Weighted Anderson clusters for a spin-(½, ½, 1, ½, ½) Heisenberg strip with five sites, two triangles and two squares per cell

Each cell n ∈ ℤ has spins aₙ, bₙ, cₙ, dₙ and fₙ of lengths ½, ½, 1, ½ and ½ (ħ = 1), and

H = Σₙ [aₙ·bₙ + aₙ·cₙ + aₙ·dₙ + bₙ·cₙ + bₙ·dₙ + cₙ·fₙ + dₙ·fₙ + dₙ·aₙ₊₁].

Bound the ground-state energy per cell, e, by sharing each coupling among its copies in a finite cluster, equally and then optimally.

Gaps come from the printed, rounded bounds.

If the translates of K add up to H, then e is at least K's lowest level. All bounds are verified and rounded outwards. On the consecutive sites a₁, b₁, c₁, d₁, f₁, a₂ (written a₁…a₂), equal shares give

K = a₁·b₁ + a₁·c₁ + a₁·d₁ + b₁·c₁ + b₁·d₁ + c₁·f₁ + d₁·f₁ + d₁·a₂.

The sectors of K begin at −3.672 for total spin ½ (9 multiplets), −2.515 for 3/2 (10), −0.387 for 5/2 (5) and 2.75 for 7/2 (1). The lowest is a root of 64λ³ + 464λ² + 1004λ + 599. So e ≥ −3.672.

On a₁…b₂, equal shares give

K = (1/2) (a₁·b₁ + a₂·b₂) + a₁·c₁ + a₁·d₁ + b₁·c₁ + b₁·d₁ + c₁·f₁ + d₁·f₁ + d₁·a₂.

The sectors of K begin at −4.119 for total spin 0 (9 multiplets), −3.711 for 1 (19), −2.526 for 2 (15), −0.390 for 3 (6) and 2.75 for 4 (1). The lowest is a root of 64λ³ + 496λ² + 1124λ + 687. So e ≥ −4.119.

The lowest multiplet has ⟨a₁·b₁⟩ = 0.25 and ⟨a₂·b₂⟩ = −0.68. To first order, moving part of a positive coupling to a copy with a higher mean raises the level. Optimizing and rounding gives

K = 2 a₁·b₁ − a₂·b₂ + a₁·c₁ + a₁·d₁ + b₁·c₁ + b₁·d₁ + c₁·f₁ + d₁·f₁ + d₁·a₂.

The sectors of K begin at −3.531 for total spin 0, −3.643 for 1, −2.829 for 2, −0.75 for 3 and 2.75 for 4. So e ≥ −3.643. This cluster's −3.642 in the table below uses the shares before rounding.

Matrix-product states of bond dimension χ give e ≤ −3.043 (χ = 2), −3.543 (χ = 4), −3.580 (χ = 8) and −3.581 (χ = 16 to 48). For 12 of the 26 clusters tried, picked by their results, the table has the lower bound with equal shares, that level's total spin, and the bound with optimized shares. A gap is the distance to −3.581 as a fraction of |e| ≈ 3.581.

cluster | spins | states | equal shares | total spin | gap | optimized | gap | time
a₁…a₂ | 6 | 96 | −3.672 | ½ | 2.5% | −3.672 | 2.5% | 0.02 s
a₁…b₂ | 7 | 192 | −4.119 | 0 | 15% | −3.642 | 1.7% | 0.05 s
d₁…a₃ | 8 | 384 | −3.767 | ½ | 5.2% | −3.638 | 1.6% | 0.06 s
f₁…b₃ | 8 | 384 | −4.119 | ½ | 15% | −3.642 | 1.7% | 0.06 s
a₁…c₂ | 8 | 576 | −3.811 | 0 | 6.4% | −3.641 | 1.7% | 0.1 s
b₁…d₂ | 8 | 576 | −3.669 | 1 | 2.5% | −3.662 | 2.3% | 0.06 s
c₁…f₂ | 8 | 576 | −3.676 | 1 | 2.7% | −3.670 | 2.5% | 0.07 s
d₁…b₃ | 9 | 768 | −4.247 | 0 | 19% | −3.625 | 1.2% | 0.1 s
a₁…f₂ | 10 | 2304 | −3.675 | 0 | 2.6% | −3.620 | 1.1% | 0.3 s
a₁…a₃ | 11 | 4608 | −3.631 | ½ | 1.4% | −3.594 | 0.36% | 0.3 s
a₁…b₃ | 12 | 9216 | −3.927 | 0 | 9.7% | −3.593 | 0.34% | 0.8 s
d₁…a₄ | 13 | 18432 | −3.706 | ½ | 3.5% | −3.592 | 0.31% | 2 s

So −3.592 ≤ e ≤ −3.581. The lower bound comes from the row d₁…a₄, whose shares are listed below. Optimized, d₁…b₃ already beats the −3.631 of eleven spins with equal shares. The cluster c₁…f₂, which cuts a₁·c₁, a₁·d₁, b₁·c₁, b₁·d₁ on the left and d₂·a₃ on the right, leaves an optimized gap of 0.089, which is 1.6 times the 0.057 of d₁…a₃, which cuts a₁·d₁, b₁·d₁, c₁·f₁ on the left and a₃·b₃, a₃·c₃, a₃·d₃ on the right.

On d₁…a₄, the rounded shares below, listed from left to right, prove e ≥ −3.592. At the optimum, some state of the lowest level gives all copies of a term one mean. The means are uncertified.

term | copies' means at equal shares | new shares | common mean at the optimum | trial state
aₙ·bₙ | 0.24, 0.24 | 0.48, 0.52 | 0.238 | 0.239
aₙ·cₙ | −0.78, −0.79 | 0.32, 0.68 | −0.778 | −0.795
aₙ·dₙ | −0.42, −0.40 | 0.48, 0.52 | −0.382 | −0.384
bₙ·cₙ | −0.81, −0.81 | 0.41, 0.59 | −0.839 | −0.833
bₙ·dₙ | −0.43, −0.41 | 0.57, 0.43 | −0.393 | −0.400
cₙ·fₙ | −0.88, −0.87 | 0.43, 0.57 | −0.836 | −0.832
dₙ·fₙ | −0.72, −0.36, −0.34 | 0.01, 0.59, 0.4 | −0.392 | −0.400
dₙ·aₙ₊₁ | −0.17, −0.12, −0.27 | 0.13, 0.64, 0.23 | −0.209 | −0.176

With coupling J on dₙ·aₙ₊₁, the cluster a₁…b₂ has these rounded best shares. The upper bounds use χ ≤ 16.

J | equal-share bound | shares of aₙ·bₙ | e ≥ | e ≤
0.25 | −4.007 | 2.4, −1.4 | −3.5116 | −3.5044
0.5 | −4.028 | 2.25, −1.25 | −3.533 | −3.518
1.5 | −4.280 | 2, −1 | −3.850 | −3.698
2 | −4.5 | 1.9, −0.9 | −4.096 | −3.892